Choosing moments to bound the energy of 1,2-dihydro-1,2-azaborine in the Hubbard model

The molecule is C₄H₆BN, with the SMILES B1C=CC=CN1. Its six heavy atoms, numbered in that order, have one π orbital each, and the six bonds are 1–2–3–4–5–6 and 1–6. The Hamiltonian is H = −t Σ hᵢⱼ + Σ εᵢnᵢ + U Σ nᵢ↑nᵢ↓, where hᵢⱼ = Σσ (c†ᵢσ cⱼσ + h.c.) hops along a bond. Here t = 1 and U = 3, so energies are in units of t. The site energy εᵢ is 2.5 on boron 1, −3 on nitrogen 6, and 0 elsewhere.

E₀ is the lowest energy of this finite lattice model with six π electrons. Which of 10 families of constraints raise a lower bound on it most?

Bounds are rounded outwards (lower ones down, upper ones up). Unless stated otherwise, gaps and percentages come from the printed numbers.

The Hückel levels are −3.494, −1.565, −0.687, 0.652, 1.539 and 3.055, so six free electrons close a shell below a gap of 1.339, at a total of −11.49. With the interaction, the best determinant found, which breaks spin symmetry with |n↑ − n↓| up to 0.61, gives E₀ ≤ −6.17859, and a Lanczos vector of spin 0 over 400 determinants gives E₀ ≤ −6.76835. Their difference, 0.58976, serves as the correlation energy.

A ground state makes the matrix ⟨A†B⟩ positive semidefinite for A, B in any list of operators, and has ⟨A†(Σnᵢ − 6)⟩ = 0, so the least ⟨H⟩ under these conditions is a lower bound. The first list has 1, cᵢσ, nᵢ, nᵢ↑nᵢ↓, cᵢ↑cᵢ↓, the spins Sᵢ and their adjoints. Averaging over spin rotations leaves 117 unknown moments, and the bound is −9.24124. No state has the optimal moments found. They make atom 3 empty, single and double with probabilities p₀ = 0.000, p₁ = 1.000 and p₂ = 0.000, for which Cauchy–Schwarz limits √(⟨h₂₃⟩² + ⟨h₃₄⟩²) to √(8p₁)(√p₀ + √p₂) = 0.00, yet they have √(1.501² + 1.175²) = 1.91.

At atom 1 the equations of motion are
  [c₁↑, H] = 2.5c₁↑ − c₂↑ − c₆↑ + 3n₁↓c₁↑,
  [n₁↓c₁↑, H] = 5.5n₁↓c₁↑ − (n₁↓c₂↑ − S⁻₁c₂↓ + c†₂↓c₁↑c₁↓) − (n₁↓c₆↑ − S⁻₁c₆↓ + c†₆↓c₁↑c₁↓).
They suggest some of these 10 candidates, each taken together with adjoints, spin-rotated images and i ↔ j:
- Hubbard operators: nᵢ↓cᵢ↑ on the 6 atoms
- bond hops: c†ᵢσ cⱼσ′ on the 6 bonds
- spin-dressed electrons: Sᶻᵢcⱼ↑ + S⁻ᵢcⱼ↓ on the 6 bonds
- charge-dressed electrons: nᵢcⱼ↑ on the 6 bonds
- pair-dressed holes: c†ⱼ↓cᵢ↑cᵢ↓ on the 6 bonds
- exchange operators: Sᵢ·Sⱼ on the 6 bonds
- spin-dressed Hubbard operators: Sᶻᵢ(nⱼ↓ − ½)cⱼ↑ + S⁻ᵢ(nⱼ↑ − ½)cⱼ↓ on the 6 bonds
- distant spin dressings: Sᶻᵢcₖ↑ + S⁻ᵢcₖ↓ on the 6 pairs i, k two bonds apart
- distant pairs: cᵢσ cₖσ′ on the 6 pairs i, k two bonds apart
- three-site density matrices: ρ ⪰ 0 on the 6 connected triples

Each round tries every candidate left. The table gives the share of the remaining gap that it closes, and the best is kept. A row ends when its family is kept. We stop after six rounds. Figures for sets whose bounds aren't printed use unrounded values.

candidate | round 1 | round 2 | round 3 | round 4 | round 5 | round 6
Hubbard operators | 89%
bond hops | 87% | 10% | 11% | 6% | 7% | 5%
spin-dressed electrons | 0% | 67%
charge-dressed electrons | 58% | 31% | 22% | 19% | 19% | 33%
pair-dressed holes | 55% | 10% | 12% | 11% | 10% | 33%
exchange operators | 0% | 0% | 0% | <0.1% | 0.5% | 0%
spin-dressed Hubbard operators | 0% | 41% | 43% | 61%
distant spin dressings | 0% | 24% | 49%
distant pairs | 2% | 0% | 5% | 0% | 0% | 0%
three-site density matrices | 85% | 46% | 38% | 30% | 35%

round | added | moments | largest block | seconds for the kept set | E₀ ≥ | gap/correlation energy
1 | Hubbard operators | 162 | 12 | 0.09 | −7.04301 | 47%
2 | spin-dressed electrons | 312 | 24 | 0.2 | −6.86030 | 16%
3 | distant spin dressings | 534 | 36 | 0.5 | −6.81490 | 7.9%
4 | spin-dressed Hubbard operators | 816 | 48 | 1.2 | −6.78671 | 3.1%
5 | three-site density matrices | 1068 | 48 | 2.1 | −6.78026 | 2.0%
6 | pair-dressed holes | 1350 | 60 | 3.8 | −6.77630 | 1.3%

The spin-dressed electrons work together with the Hubbard operators: they raise the bound by under 0.001 in round 1, but by 0.18271 in round 2. Once the Hubbard operators are in, the gain from bond hops falls from 2.143 to 0.027. Leaving one family out of the final set multiplies its gap by 4.3 (Hubbard operators), 4.2 (spin-dressed electrons), 3.2 (distant spin dressings), 2.5 (spin-dressed Hubbard operators), 2.1 (three-site density matrices) and 1.50 (pair-dressed holes).

Here are some uncertified moments of the optima found, beside the trial state's. Spin correlations are left out where the energy needn't fix them yet.

moment | round 1 | round 2 | round 6 | trial state
⟨n₁⟩ | 0.335 | 0.332 | 0.322 | 0.320
⟨n₂⟩ | 1.014 | 1.016 | 1.017 | 1.018
⟨n₃⟩ | 0.978 | 0.965 | 0.961 | 0.961
⟨n₄⟩ | 1.012 | 1.017 | 1.022 | 1.022
⟨n₅⟩ | 0.972 | 0.967 | 0.967 | 0.967
⟨n₆⟩ | 1.688 | 1.703 | 1.711 | 1.713
⟨n₁↑n₁↓⟩ | 0.008 | 0.011 | 0.012 | 0.012
⟨n₂↑n₂↓⟩ | 0.114 | 0.140 | 0.148 | 0.149
⟨n₃↑n₃↓⟩ | 0.113 | 0.121 | 0.126 | 0.127
⟨n₄↑n₄↓⟩ | 0.131 | 0.146 | 0.156 | 0.156
⟨n₅↑n₅↓⟩ | 0.094 | 0.113 | 0.121 | 0.121
⟨n₆↑n₆↓⟩ | 0.694 | 0.711 | 0.720 | 0.722
⟨h₁₂⟩ | 0.857 | 0.804 | 0.792 | 0.789
⟨h₁₆⟩ | 0.993 | 1.035 | 1.029 | 1.029
⟨h₂₃⟩ | 1.262 | 1.351 | 1.386 | 1.391
⟨h₃₄⟩ | 1.073 | 1.004 | 0.959 | 0.952
⟨h₄₅⟩ | 1.273 | 1.360 | 1.393 | 1.398
⟨h₅₆⟩ | 0.821 | 0.752 | 0.738 | 0.734
⟨S₁·S₂⟩ | – | −0.091 | −0.084 | −0.082
⟨S₁·S₆⟩ | – | −0.121 | −0.116 | −0.116
⟨S₂·S₃⟩ | – | −0.395 | −0.391 | −0.392
⟨S₃·S₄⟩ | – | −0.236 | −0.184 | −0.180
⟨S₄·S₅⟩ | – | −0.401 | −0.398 | −0.399
⟨S₅·S₆⟩ | – | −0.080 | −0.072 | −0.071

With the multipliers checked in interval arithmetic, the families kept give −6.77630 ≤ E₀ ≤ −6.76835.